Concavity in a coupling for hard-core bosons on an open chain of four sites

The bonds ⟨ij⟩ are 1–2, 2–3, 3–4. N bosons, at most one to a site, have H = Σ [V nᵢnⱼ − t(bᵢ†bⱼ + bⱼ†bᵢ)]. Bound the lowest eigenvalue E(V) over the whole range given, and at its midpoint the ground-state mean O of dH/dV, which is Σ nᵢnⱼ.
  (a) N = 2; t = 1; −2 ≤ V ≤ 0
  (b) N = 2; t = 2; −2 ≤ V ≤ 0
  (c) N = 2; t = 2; −3 ≤ V ≤ −1
  (d) N = 2; t = 1 on 2–3 and 3 elsewhere; 0 ≤ V ≤ 4

Bounds are rounded outwards (lower ones down, upper ones up). Percentages come from the rounded numbers as printed.

(a) No off-diagonal element is positive, so by Perron–Frobenius some ground state is nonnegative and has every symmetry. Up to the site permutation (1 4)(2 3), the amplitudes (with their weights) are ψ₁ on 1100 (2), ψ₂ on 1010 (2), ψ₃ on 1001 (1), ψ₄ on 0110 (1). The weight w counts the configurations that share an amplitude. H is symmetric for the squared norm Σ wψ², and ⟨H⟩ = Σ wψ(Hψ)/Σ wψ². On the amplitudes, H acts as
  (Hψ)₁ = Vψ₁ − ψ₂
  (Hψ)₂ = −ψ₁ − ψ₃ − ψ₄
  (Hψ)₃ = −2ψ₂
  (Hψ)₄ = −2ψ₂ + Vψ₄

For any positive ψ, the lowest level is a weighted average of the entry-by-entry ratios Hψ/ψ, as the overlap of ψ with that nonnegative ground state shows. So the least ratio is a lower bound (Barta). Barta's bound at the two ends:
  at V = −2, ψ = (28, 33, 21, 56) gives Hψ = (−89, −105, −66, −178) and E ≥ −35/11 ≥ −3.19
  at V = 0, ψ = (17, 38, 34, 34) gives Hψ = (−38, −85, −76, −76) and E ≥ −85/38 ≥ −2.24
A minimum of linear functions is concave, so in between E lies above the chord through these bounds: E ≥ −2.24 + 0.475V.

The trial state (5, 8, 6, 10) gives
  E ≤ [−80 − 336 − 96 − 160 + (50 + 100)V]/(50 + 128 + 36 + 100) = (−672 + 150V)/314,
so −2.715 ≤ E(−1) ≤ −2.61. The midpoint's ground state is a trial state at both ends, so E(midpoint ± s) ≤ E(midpoint) ± sO. Thus (−2.24 + 2.61) ≤ O ≤ (−2.61 + 3.19), or 0.370 ≤ O ≤ 0.580. Numerically (uncertified) E(−1) ≈ −2.618 and O ≈ 0.470, so the range is 45% of |O|.

(b) Now
  (Hψ)₁ = Vψ₁ − 2ψ₂
  (Hψ)₂ = −2ψ₁ − 2ψ₃ − 2ψ₄
  (Hψ)₃ = −4ψ₂
  (Hψ)₄ = −4ψ₂ + Vψ₄

Barta's bound at the two ends:
  at V = −2, ψ = (21, 34, 26, 42) gives Hψ = (−110, −178, −136, −220) and E ≥ −110/21 ≥ −5.24
  at V = 0, ψ = (17, 38, 34, 34) gives Hψ = (−76, −170, −152, −152) and E ≥ −85/19 ≥ −4.48
The chord gives E ≥ −4.48 + 0.38V.

The trial state (7, 13, 11, 14) gives
  E ≤ [−364 − 1664 − 572 − 728 + (98 + 196)V]/(98 + 338 + 121 + 196) = (−3328 + 294V)/753,
so −4.860 ≤ E(−1) ≤ −4.81. The ends then give (−4.48 + 4.81) ≤ O ≤ (−4.81 + 5.24), or 0.330 ≤ O ≤ 0.430. Numerically E(−1) ≈ −4.811 and O ≈ 0.380, so the range is 26% of |O|.

(c) Now
  (Hψ)₁ = Vψ₁ − 2ψ₂
  (Hψ)₂ = −2ψ₁ − 2ψ₃ − 2ψ₄
  (Hψ)₃ = −4ψ₂
  (Hψ)₄ = −4ψ₂ + Vψ₄

Barta's bound at the two ends:
  at V = −3, ψ = (24, 33, 23, 48) gives Hψ = (−138, −190, −132, −276) and E ≥ −190/33 ≥ −5.76
  at V = −1, ψ = (22, 42, 35, 44) gives Hψ = (−106, −202, −168, −212) and E ≥ −53/11 ≥ −4.82
The chord gives E ≥ −4.35 + 0.47V.

The trial state (5, 8, 6, 10) gives
  E ≤ [−160 − 672 − 192 − 320 + (50 + 100)V]/(50 + 128 + 36 + 100) = (−1344 + 150V)/314,
so −5.290 ≤ E(−2) ≤ −5.23. The ends then give (−4.82 + 5.23) ≤ O ≤ (−5.23 + 5.76), or 0.410 ≤ O ≤ 0.530. Numerically E(−2) ≈ −5.236 and O ≈ 0.470, so the range is 26% of |O|.

(d) Now
  (Hψ)₁ = Vψ₁ − ψ₂
  (Hψ)₂ = −ψ₁ − 3ψ₃ − 3ψ₄
  (Hψ)₃ = −6ψ₂
  (Hψ)₄ = −6ψ₂ + Vψ₄

Barta's bound at the two ends:
  at V = 0, ψ = (10, 60, 59, 59) gives Hψ = (−60, −364, −360, −360) and E ≥ −360/59 ≥ −6.11
  at V = 4, ψ = (6, 53, 59, 34) gives Hψ = (−29, −285, −318, −182) and E ≥ −318/59 ≥ −5.39
The chord gives E ≥ −6.11 + 0.18V.

The trial state (2, 14, 15, 11) gives
  E ≤ [−56 − 2240 − 1260 − 924 + (8 + 121)V]/(8 + 392 + 225 + 121) = (−4480 + 129V)/746,
so −5.750 ≤ E(2) ≤ −5.65. The ends then give (−5.39 + 5.65)/2 ≤ O ≤ (−5.65 + 6.11)/2, or 0.130 ≤ O ≤ 0.230. Numerically E(2) ≈ −5.660 and O ≈ 0.172, so the range is 58% of |O|.